Beyond T2 with three-electron density matrices: 1,3,5-triazine (C₃H₃N₃), (6e, 6o)

The model geometry is planar D3h, with these bond lengths in Å: C1–N1, C1–N3, C2–N1, C2–N2, C3–N2, C3–N3 1.32; C1–H1, C2–H2, C3–H3 1.08. Angle: N3–C1–N1 125°. H is the Coulomb Hamiltonian of 6 electrons in the 6 natural orbitals of a ¹A₁ CASSCF/cc-pVDZ solution, with 18 inner orbitals (11 a₁, 7 b₂) kept full. This finite model is defined by its integrals in double precision, and its lower bounds say nothing about the continuum.

Orbitals (C2v labels; main atomic weights):
1 (b₁): π(C–N); N 2p 51%, C 2p 49%
2 (a₂): π(C2–N1, C3–N3); N1/N3 2p 58%, C2/C3 2p 41%
3 (b₁): π(C–N); N2 2p 39%, C1 2p 27%, N1/N3 2p 19%
4 (a₂): π*(C2–N1, C3–N3); C2/C3 2p 58%, N1/N3 2p 41%
5 (b₁): π*(C–N); C1 2p 39%, N2 2p 27%, C2/C3 2p 19%
6 (b₁): π*(C–N); C 2p 50%, N 2p 49%

The determinant Φ with occupations |222000⟩ lies at −278.7149 hartree. E is H's lowest singlet eigenvalue, in millihartree (mEh) from there, and −E will be called the correlation energy. How much of the gap that the two-electron conditions leave do the four three-electron conditions close, and which of them matter?

Energy bounds are rounded outwards (lower ones down, upper ones up). The gaps and percentages that follow come from the printed numbers, except the last sentence's shares, which are rounded to add up to 100%.

⟨H⟩ is linear in the one- and two-electron density matrices (the moments), so its minimum under conditions that every state obeys is a lower bound, here certified in interval arithmetic. The minimizing moments are called the optimum. With annihilators a, occupations n = a†a and their total N, ⟨B†B⟩ ≥ 0 for any linear combination B of monomials aa (D), a†a† (Q) or a†a (G). For aaa (T1) or a†aa (T2), the three-electron terms cancel in ⟨B†B + BB†⟩ ≥ 0. The moments are spin-invariant, and obey the sum rules ⟨X(N − 6)⟩ = ⟨XS_z⟩ = 0 for X = 1 or a†a.

Full CI (95 ¹A₁ functions) gives a state Ψ with the leading weights |222000⟩ 0.892, |211110⟩ 0.028, |202200⟩ 0.020, |220020⟩ 0.020, |112101⟩ 0.013, |121011⟩ 0.013. Ψ proves E ≤ −81.6015 and is numerically exact, so a lower bound's gap to that is its own slack. With two-electron moments alone:
conditions | E ≥ | gap | gap over −E | seconds
DQG | −96.27 | 14.6685 | 18% | 0.1
DQG+T1 | −84.61 | 3.0085 | 3.7% | 0.2
DQG+T1+T2 | −82.112 | 0.5105 | 0.63% | 1.1

T1 and T2 each ask only that a sum of two squares be positive. With three-electron moments as further unknowns, each square can be held positive alone: ⟨B†B⟩ ≥ 0 for B of type aaa (D3) and a†a†a† (Q3), which add up to T1, and a†aa (E3) and a†a†a (F3), which add up to T2. The sum rules, now also with X = a†a†aa, tie the 20 electron triples to the 15 pairs. The unknowns grow from 204 to 1,579, and the new conditions are matrices of these sizes, by spatial symmetry.
operators | a₂ | b₁
D3, Q3, spin 1/2 | 34 | 36
D3, Q3, spin 3/2 | 12 | 8
E3, F3, spin 1/2 | 104 | 112
E3, F3, spin 3/2 | 46 | 44

Each line below adds some of them to DQG+T1+T2. An eigenvalue is the least value of a condition's mean square over B with coefficients of norm 1, and the last column has those below −10⁻⁵ of the conditions left out, at the optimum found. That optimum is uncertified. Its three-electron moments do not enter ⟨H⟩ and need not be unique, so one violated inequality can sometimes be mended at no cost, even where the whole condition cannot.
added | E ≥ | gap over −E | share of the DQG+T1+T2 gap closed | seconds | eigenvalues
D3 and Q3 | −82.086 | 0.59% | 5.1% | 5.4 | E3 −0.0017, F3 −0.0017
E3 | −81.7063 | 0.13% | 79% | 6.4 | D3 −0.00003, Q3 −0.00017, F3 −0.00039
F3 | −81.7119 | 0.14% | 78% | 7.4 | D3 −0.00019, Q3 −0.00003, E3 −0.00045
E3 and F3 | −81.6300 | 0.035% | 94% | 7.6 | D3 −0.00002
all four | −81.6279 | 0.032% | 95% | 6.6 | –

With D3 and Q3, the optimum violates F3, for example on orbitals 1 [π(C–N)], 2 [π(C2–N1, C3–N3)], 4 [π*(C2–N1, C3–N3)] and 5, 6 [π*(C–N)]. Take B₁ = a†₂↑a†₆↑a₁↓, B₂ = a†₄↑a†₅↑a₅↓ and B₃ = a†₁↑a†₂↑a₆↓.
rounded mean of | Ψ | optimum
B₁†B₁ = n₁↓(1−n₂↑)(1−n₆↑) = n₁↓ − n₁↓n₂↑ − n₁↓n₆↑ + n₁↓n₂↑n₆↑ | 0.03622 | 0.03694
B₂†B₂ = (1−n₄↑)(1−n₅↑)n₅↓ | 0.01223 | 0.01247
B₃†B₃ = (1−n₁↑)(1−n₂↑)n₆↓ | 0.00061 | 0.00043
B₁†B₂ = a†₁↓a₆↑a₂↑a†₄↑a†₅↑a₅↓ = −a†₁↓a†₄↑a†₅↑a₆↑a₅↓a₂↑ | −0.00453 | −0.00484
B₁†B₃ = (1−n₂↑)a†₁↑a†₁↓a₆↓a₆↑ | −0.00340 | −0.00365
B₂†B₃ = a†₅↓a₅↑a₄↑a†₁↑a†₂↑a₆↓ = a†₁↑a†₂↑a†₅↓a₆↓a₅↑a₄↑ | −0.00074 | −0.00100
For B = B₁ + B₂ + 7B₃, the last column gives ⟨B†B⟩ = 0.03694 + 0.01247 + 49×0.00043 − 2×0.00484 − 14×0.00365 − 14×0.00100 = −0.00430, against 0.01132 in Ψ. T2 lets this pass, because the optimum's ⟨BB†⟩ is about 45, which makes up for it. Imposing this 3×3 block alone gains next to nothing.

The optima can be compared with Ψ. In this selection, n with no arrow counts both spins, and S is an orbital's spin.
rounded mean of | Ψ | all four | DQG+T1+T2 | DQG
n₁ | 1.961 | 1.961 | 1.960 | 1.948
n₂, n₃ | 1.907 | 1.907 | 1.906 | 1.898
n₄, n₅ | 0.092 | 0.092 | 0.094 | 0.102
n₆ | 0.040 | 0.040 | 0.041 | 0.052
a†₄↑a†₄↓a₂↓a₂↑ | −0.140 | −0.140 | −0.141 | −0.136
a†₆↑a†₆↓a₁↓a₁↑ | −0.044 | −0.044 | −0.043 | −0.016
a†₄↑a†₄↓a₁↓a₁↑ | −0.041 | −0.041 | −0.042 | −0.079
S₂·S₅ | −0.020 | −0.020 | −0.021 | −0.026
S₄·S₆ | −0.010 | −0.010 | −0.010 | −0.008

So −81.6279 ≤ E ≤ −81.6015. The three-electron conditions divide the gap by about 0.5105/0.0264 = 19, for 6.0 times the run time. What is left is the sum of the certificate's squares in Ψ. In the one found, before rounding, E3 holds 51%, F3 holds 41%, D3 holds 6% and the others 2%.